Charge transfer with six strictly correlated electrons on 11 sites of a square lattice

A finite lattice model has six electrons, at most one per site. The sites are A (1,0), B (2,0), C (3,0), D (0,1), E (1,1), F (2,1), G (0,2), H (1,2), J (3,2), K (1,3), L (2,3):

    A B C
  D E F
  G H   J
    K L

The Coulomb pair energy 60/r is rounded to w = 60, 42, 30, 27, 21, 20, 19, 17 at squared distances r² = 1, 2, 4, 5, 8, 9, 10, 13. For 0 ≤ x ≤ 0.9 the mean occupations are ρ = A 1 − x, B 0.8, C 0.8, D 0.4, E 0.1 + x, F 0.3, G 0.1 + x, H 0.3, J 0.4, K 0.8, L 1 − x. A plan is a mixture of configurations (lists of occupied sites) with these means, and V(x) is the least mean repulsion of any plan.

The pair energies are
   B  C  D  E  F  G  H  J  K  L
A 60 30 42 60 42 27 30 21 20 19
B    60 27 42 60 21 27 27 19 20
C       19 27 42 17 21 30 17 19
D          60 30 60 42 19 27 21
E             60 42 60 27 30 27
F                27 42 42 27 30
G                   60 20 42 27
H                      30 60 42
J                         27 42
K                            60

Lower bounds. For a potential u on the sites, let c be the least of repulsion minus summed u over the 462 configurations. Averaging over a plan gives V(x) ≥ c + Σ u_i ρ_i(x), a line of slope u_E + u_G − u_A − u_L. Each u below is optimal at the stated x, and a configuration that attains c is in brackets.
1. At x = 0, u = (49, 80, 22, 2, 52, 65, 0, 46, 13, 39, 38) has c = 460 − 230 = 230 (ABCDKL) and Σuρ = 244.3 − 35x, so V ≥ 474.3 − 35x.
2. At x = 0.9, u = (45, 67, 20, 62, 104, 84, 74, 97, 0, 34, 1) has c = 531 − 382 = 149 (ACDFGH) and Σuρ = 239.7 + 132x, so V ≥ 388.7 + 132x.
3. Lines 1 and 2 cross at x ≈ 0.51, where u = (58, 84, 21, 54, 84, 76, 49, 72, 0, 42, 22) has c = 479 − 311 = 168 (ABCDHL) and Σuρ = 276.9 + 53x, so V ≥ 444.9 + 53x.
4. Lines 1 and 3 cross at x ≈ 0.33, where u = (46, 69, 10, 9, 66, 61, 6, 57, 0, 31, 22) has c = 479 − 213 = 266 (ABCDHL) and Σuρ = 202.2 + 4x, so V ≥ 468.2 + 4x.
5. Lines 2 and 3 cross at x ≈ 0.71, where u = (57, 79, 20, 62, 106, 84, 60, 85, 0, 43, 22) has c = 485 − 345 = 140 (ABEGJK) and Σuρ = 284.7 + 87x, so V ≥ 424.7 + 87x.
6. Lines 1 and 4 cross at x ≈ 0.16, where u = (40, 71, 12, 3, 53, 56, 0, 44, 3, 26, 25) has c = 460 − 177 = 283 (ABCDKL) and Σuρ = 189.9 − 12x, so V ≥ 472.9 − 12x.
7. Lines 3 and 4 cross at x ≈ 0.48, where u = (58, 80, 21, 21, 78, 72, 18, 68, 0, 42, 22) has c = 479 − 270 = 209 (ABCDHL) and Σuρ = 254.4 + 16x, so V ≥ 463.4 + 16x.
8. Lines 3 and 5 cross at x ≈ 0.59, where u = (58, 84, 21, 61, 91, 76, 56, 79, 0, 42, 22) has c = 479 − 325 = 154 (ABCDHL) and Σuρ = 283.2 + 67x, so V ≥ 437.2 + 67x.
9. Lines 1 and 6 cross at x ≈ 0.06, where u = (40, 71, 13, 2, 52, 56, 0, 46, 4, 30, 29) has c = 460 − 185 = 275 (ABCDKL) and Σuρ = 198.4 − 17x, so V ≥ 473.4 − 17x.
10. Lines 4 and 6 cross at x ≈ 0.29, where u = (40, 69, 11, 2, 52, 54, 0, 43, 1, 24, 23) has c = 479 − 188 = 291 (ABCDHL) and Σuρ = 181.7 − 11x, so V ≥ 472.7 − 11x.
11. Lines 5 and 8 cross at x ≈ 0.63, where u = (58, 85, 21, 62, 102, 85, 60, 85, 0, 43, 22) has c = 555 − 418 = 137 (ABDFHK) and Σuρ = 291.2 + 82x, so V ≥ 428.2 + 82x.

Upper bounds. At both ends, and wherever the highest line changes, a plan attains it:
x = 0: 0.2 ABCHJL + 0.2 ACDFKL + 0.1 ABCDKL + 0.1 ABCEKL + 0.1 ABCHKL + 0.1 ABCJKL + 0.1 ABDJKL + 0.1 ABFGKL costs 0.2·478 + 0.2·445 + 0.1·460 + 0.1·510 + 0.1·504 + 0.1·471 + 0.1·451 + 0.1·501 = 474.3.
Lines 1 and 9, x = 0.9/18 = 0.05: 0.2 ABCHJL + 0.2 ACDFKL + 0.1 ABCDKL + 0.1 ABCEKL + 0.1 ABDJKL + 0.1 ABFGKL + 0.05 ABCGKL + 0.05 ABCHJK + 0.05 ABCHKL + 0.05 BCEJKL costs 0.2·478 + 0.2·445 + 0.1·460 + 0.1·510 + 0.1·451 + 0.1·501 + 0.05·458 + 0.05·479 + 0.05·504 + 0.05·474 = 472.55.
Lines 9 and 6, x = 0.5/5 = 0.1: 0.2 ABCHJL + 0.2 ACDFKL + 0.1 ABCDKL + 0.1 ABCEKL + 0.1 ABCHJK + 0.1 ABDJKL + 0.1 ABFGKL + 0.1 BCEGKL costs 0.2·478 + 0.2·445 + 0.1·460 + 0.1·510 + 0.1·479 + 0.1·451 + 0.1·501 + 0.1·470 = 471.7.
Lines 6 and 10, x = 0.2: 0.2 ACDFKL + 0.1 ABCDKL + 0.1 ABCEKL + 0.1 ABCHJK + 0.1 ABCHJL + 0.1 ABDHJL + 0.1 ABFGKL + 0.1 BCEGJK + 0.1 BCEGKL costs 0.2·445 + 0.1·460 + 0.1·510 + 0.1·479 + 0.1·478 + 0.1·469 + 0.1·501 + 0.1·448 + 0.1·470 = 470.5.
Lines 10 and 4, x = 4.5/15 = 0.3: 0.2 ACDFKL + 0.2 BCEGJK + 0.1 ABCDHL + 0.1 ABCEKL + 0.1 ABCHJK + 0.1 ABDHJL + 0.1 ABFGKL + 0.1 BCEGKL costs 0.2·445 + 0.2·448 + 0.1·479 + 0.1·510 + 0.1·479 + 0.1·469 + 0.1·501 + 0.1·470 = 469.4.
Lines 4 and 7, x = 4.8/12 = 0.4: 0.3 BCEGJK + 0.1 ABCDHL + 0.1 ABCEKL + 0.1 ABDHJK + 0.1 ABFGKL + 0.1 ACDFHL + 0.1 ACDFKL + 0.1 BCEGKL costs 0.3·448 + 0.1·479 + 0.1·510 + 0.1·478 + 0.1·501 + 0.1·471 + 0.1·445 + 0.1·470 = 469.8.
Lines 7 and 3, x = 18.5/37 = 0.5: 0.3 BCEGJK + 0.2 BCEGKL + 0.1 ABCDHL + 0.1 ABDFKL + 0.1 ABEGJK + 0.1 ACDFHK + 0.1 ACDFHL costs 0.3·448 + 0.2·470 + 0.1·479 + 0.1·504 + 0.1·485 + 0.1·491 + 0.1·471 = 471.4.
Lines 3 and 8, x = 7.7/14 = 0.55: 0.3 BCEGJK + 0.2 BCEGKL + 0.1 ABEGJK + 0.1 ACDFHK + 0.1 ACDFHL + 0.05 ABCDHL + 0.05 ABDFGK + 0.05 ABDFHL + 0.05 BCDEKL costs 0.3·448 + 0.2·470 + 0.1·485 + 0.1·491 + 0.1·471 + 0.05·479 + 0.05·531 + 0.05·534 + 0.05·475 = 474.05.
Lines 8 and 11, x = 9/15 = 0.6: 0.3 BCEGJK + 0.2 ACDFHK + 0.2 BCEGKL + 0.1 ABDFHL + 0.1 ABEGJK + 0.1 BCDEGL costs 0.3·448 + 0.2·491 + 0.2·470 + 0.1·534 + 0.1·485 + 0.1·489 = 477.4.
Lines 11 and 5, x = 3.5/5 = 0.7: 0.3 BCEGJK + 0.2 ACDFHK + 0.1 ABEGJK + 0.1 BCDEGL + 0.1 BCEGHL + 0.1 BCEGKL + 0.1 BDEFGK costs 0.3·448 + 0.2·491 + 0.1·485 + 0.1·489 + 0.1·512 + 0.1·470 + 0.1·574 = 485.6.
Lines 5 and 2, x = 36/45 = 0.8: 0.3 BCEGJK + 0.2 BCEGHL + 0.1 ACDFHK + 0.1 ACEFGK + 0.1 BCDEGK + 0.1 BDEFGK + 0.1 BDEGJK costs 0.3·448 + 0.2·512 + 0.1·491 + 0.1·510 + 0.1·510 + 0.1·574 + 0.1·490 = 494.3.
x = 0.9: 0.2 BCEGJK + 0.1 ACEFGK + 0.1 BCDEGK + 0.1 BCEGHJ + 0.1 BCEGHK + 0.1 BCEGHL + 0.1 BDEFGK + 0.1 BDEGJK + 0.1 CDEFGK costs 0.2·448 + 0.1·510 + 0.1·510 + 0.1·511 + 0.1·545 + 0.1·512 + 0.1·574 + 0.1·490 + 0.1·527 = 507.5.
Mixing neighbouring plans attains it in between, so V is exact throughout. Its greatest sag below its end-to-end chord is 21.34, and relative to that the largest gap was 74% with 2 lines, 32% with 3, 19% with 4, 10% with 5, 4.2% with 6, 2.9% with 7 and 1.8% with 8 to 10.

At a kink two potentials are optimal, so their difference stops a combination of counts n from fluctuating:
x | slope | in every optimal plan
0.05 | −35 → −17 | n(DEGH) = 1
0.1 | −17 → −12 | n(DE) − n(CJ) − 2n(H) − 4n(KL) = −8, and also n(HKL) = 2
0.2 | −12 → −11 | 2n(AG) + n(CDEH) = 4
0.3 | −11 → 4 | 15n(EH) + 8n(DFK) + 7n(AG) + n(B) = 31, and also n(EFH) = 1
0.4 | 4 → 16 | n(ADEG) − 11n(JL) = −9
0.5 | 16 → 53 | 33n(D) + 31n(G) + 6n(E) + 4n(BFH) = 41, and also n(DE) = 1
0.55 | 53 → 67 | n(DEGH) = 2
0.6 | 67 → 82 | 11n(E) + 9n(F) + 6n(H) + 4n(G) + n(BDK) = 17, and also n(EF) = 1
0.7 | 82 → 87 | 4n(E) − n(ACF) − 6n(B) = −3
0.8 | 87 → 132 | 14n(G) + 12n(H) − 2n(E) − 9n(K) − 12n(AB) − 21n(L) = −9, and also n(AB) = 1
For any bias b between 87 and 132, V(x) − bx is least at x = 0.8.